The saturation field of a Heisenberg magnet on the infinite dice lattice

Site i has spin sᵢ and spin vector Sᵢ (ħ = 1), for which its name also stands. Letters name the sites of a cell, subscripts give the cell's coordinates, and H is the sum of h over all translations. When −BΣᵢ Sᵢᶻ is added, the fully polarized state is a ground state exactly when B ≥ B*. Enclose B* for
  (a) h = a₀₀·b₀₀ + a₁₀·b₀₀ + a₀₁·b₀₀ + a₁₀·c₀₀ + a₀₁·c₀₀ + a₁₁·c₀₀, with all spins 1
  (b) h = a₀₀·b₀₀ + a₁₀·b₀₀ + a₀₁·b₀₀ + a₁₀·c₀₀ + a₀₁·c₀₀ + a₁₁·c₀₀, with spin 2 on sites a and b; 1 on site c
  (c) h = a₀₀·b₀₀ + a₁₀·b₀₀ + a₀₁·b₀₀ + 3a₁₀·c₀₀ + 3a₀₁·c₀₀ + 3a₁₁·c₀₀, with all spins 1/2
  (d) h = a₀₀·b₀₀ + a₁₀·b₀₀ + a₀₁·b₀₀ + a₁₀·c₀₀ + a₀₁·c₀₀ + a₁₁·c₀₀, with spin 1 on sites a and b; 1/2 on site c

Bounds are rounded outwards (lower ones down, upper ones up). Percentages come from the rounded numbers as printed.

(a) Put nᵢ = sᵢ − Sᵢᶻ ≥ 0 and let J be the couplings. Counted from the polarized state, the energy is Σ Jnᵢnⱼ + Σ (B − Σⱼ Jsⱼ)nᵢ plus the transverse exchange. With |A|² = A†A, that exchange is the cross part of W/2, where
  W = (1/2)|a₀₀⁺ + 2b₀₀⁺|² + (1/2)|2b₀₀⁺ + a₁₀⁺|² + (1/2)|2b₀₀⁺ + a₀₁⁺|² + (1/2)|2c₀₀⁺ + a₁₀⁺|² + (1/2)|2c₀₀⁺ + a₀₁⁺|² + (1/2)|2c₀₀⁺ + a₁₁⁺|² + translates.
The rest of W is Σ κᵢSᵢ⁻Sᵢ⁺, and Sᵢ⁻Sᵢ⁺ = nᵢ(2sᵢ + 1 − nᵢ) ≤ 2sᵢnᵢ. Both W and Σ Jnᵢnⱼ are nonnegative and can be dropped. So no number of flips lowers the energy once B ≥ Σⱼ Jsⱼ + κᵢsᵢ at every site:
site | Σⱼ Jsⱼ | κᵢ | field
a | 6 | 1/2 + 1/2 + 1/2 + 1/2 + 1/2 + 1/2 = 3 | 9
b | 3 | 2 + 2 + 2 = 6 | 9
c | 3 | 2 + 2 + 2 = 6 | 9
So B* ≤ 9.

One magnon, made by Σ uᵢSᵢ⁻, lowers the energy if B < Σ Jsᵢsⱼ(uᵢ − uⱼ)²/Σ sᵢuᵢ². With u = (2, −1, −1) in every cell,
  B* ≥ [6·3²]/[2² + 2·1²] = 9. The bounds meet, so B* = 9.

(b) Now
  W = (1/6)|2a₀₀⁺ + 3b₀₀⁺|² + (1/6)|3b₀₀⁺ + 2a₁₀⁺|² + (1/6)|3b₀₀⁺ + 2a₀₁⁺|² + (1/3)|3c₀₀⁺ + a₁₀⁺|² + (1/3)|3c₀₀⁺ + a₀₁⁺|² + (1/3)|3c₀₀⁺ + a₁₁⁺|² + translates.
It is enough that B reach these fields:
site | Σⱼ Jsⱼ | κᵢ | field
a | 9 | 2/3 + 2/3 + 2/3 + 1/3 + 1/3 + 1/3 = 3 | 15
b | 6 | 3/2 + 3/2 + 3/2 = 9/2 | 15
c | 6 | 3 + 3 + 3 = 9 | 15
So B* ≤ 15.

With u = (3, −2, −2) in every cell,
  B* ≥ [18·5²]/[2·3² + 3·2²] = 15. The bounds meet, so B* = 15.

(c) Now
  W = (1/4)|a₀₀⁺ + 4b₀₀⁺|² + (1/4)|4b₀₀⁺ + a₁₀⁺|² + (1/4)|4b₀₀⁺ + a₀₁⁺|² + (18/7)|c₀₀⁺ + a₁₀⁺|² + (1/28)|4c₀₀⁺ + 3a₁₀⁺|² + (1/4)|4c₀₀⁺ + 3a₀₁⁺|² + (1/4)|4c₀₀⁺ + 3a₁₁⁺|² + translates.
It is enough that B reach these fields:
site | Σⱼ Jsⱼ | κᵢ | field
a | 6 | 1/4 + 1/4 + 1/4 + 18/7 + 9/28 + 9/4 + 9/4 = 57/7 | 141/14
b | 3/2 | 4 + 4 + 4 = 12 | 15/2
c | 9/2 | 18/7 + 4/7 + 4 + 4 = 78/7 | 141/14
So B* ≤ 141/14.

With u = (5, −1, −4) in every cell,
  B* ≥ [(3/4)·6² + (9/4)·9²]/[(1/2)·5² + (1/2)·1² + (1/2)·4²] = 279/28 ≥ 9.9642.

Hence 9.9642 ≤ B* ≤ 10.0715, a gap of 1.1% of the lower bound.

(d) Now
  W = (1/6)|2a₀₀⁺ + 3b₀₀⁺|² + (1/6)|3b₀₀⁺ + 2a₁₀⁺|² + (1/6)|3b₀₀⁺ + 2a₀₁⁺|² + (1/3)|3c₀₀⁺ + a₁₀⁺|² + (1/3)|3c₀₀⁺ + a₀₁⁺|² + (1/3)|3c₀₀⁺ + a₁₁⁺|² + translates.
It is enough that B reach these fields:
site | Σⱼ Jsⱼ | κᵢ | field
a | 9/2 | 2/3 + 2/3 + 2/3 + 1/3 + 1/3 + 1/3 = 3 | 15/2
b | 3 | 3/2 + 3/2 + 3/2 = 9/2 | 15/2
c | 3 | 3 + 3 + 3 = 9 | 15/2
So B* ≤ 15/2.

With u = (3, −2, −2) in every cell,
  B* ≥ [(9/2)·5²]/[3² + (3/2)·2²] = 15/2 = 7.5. The bounds meet, so B* = 15/2 = 7.5.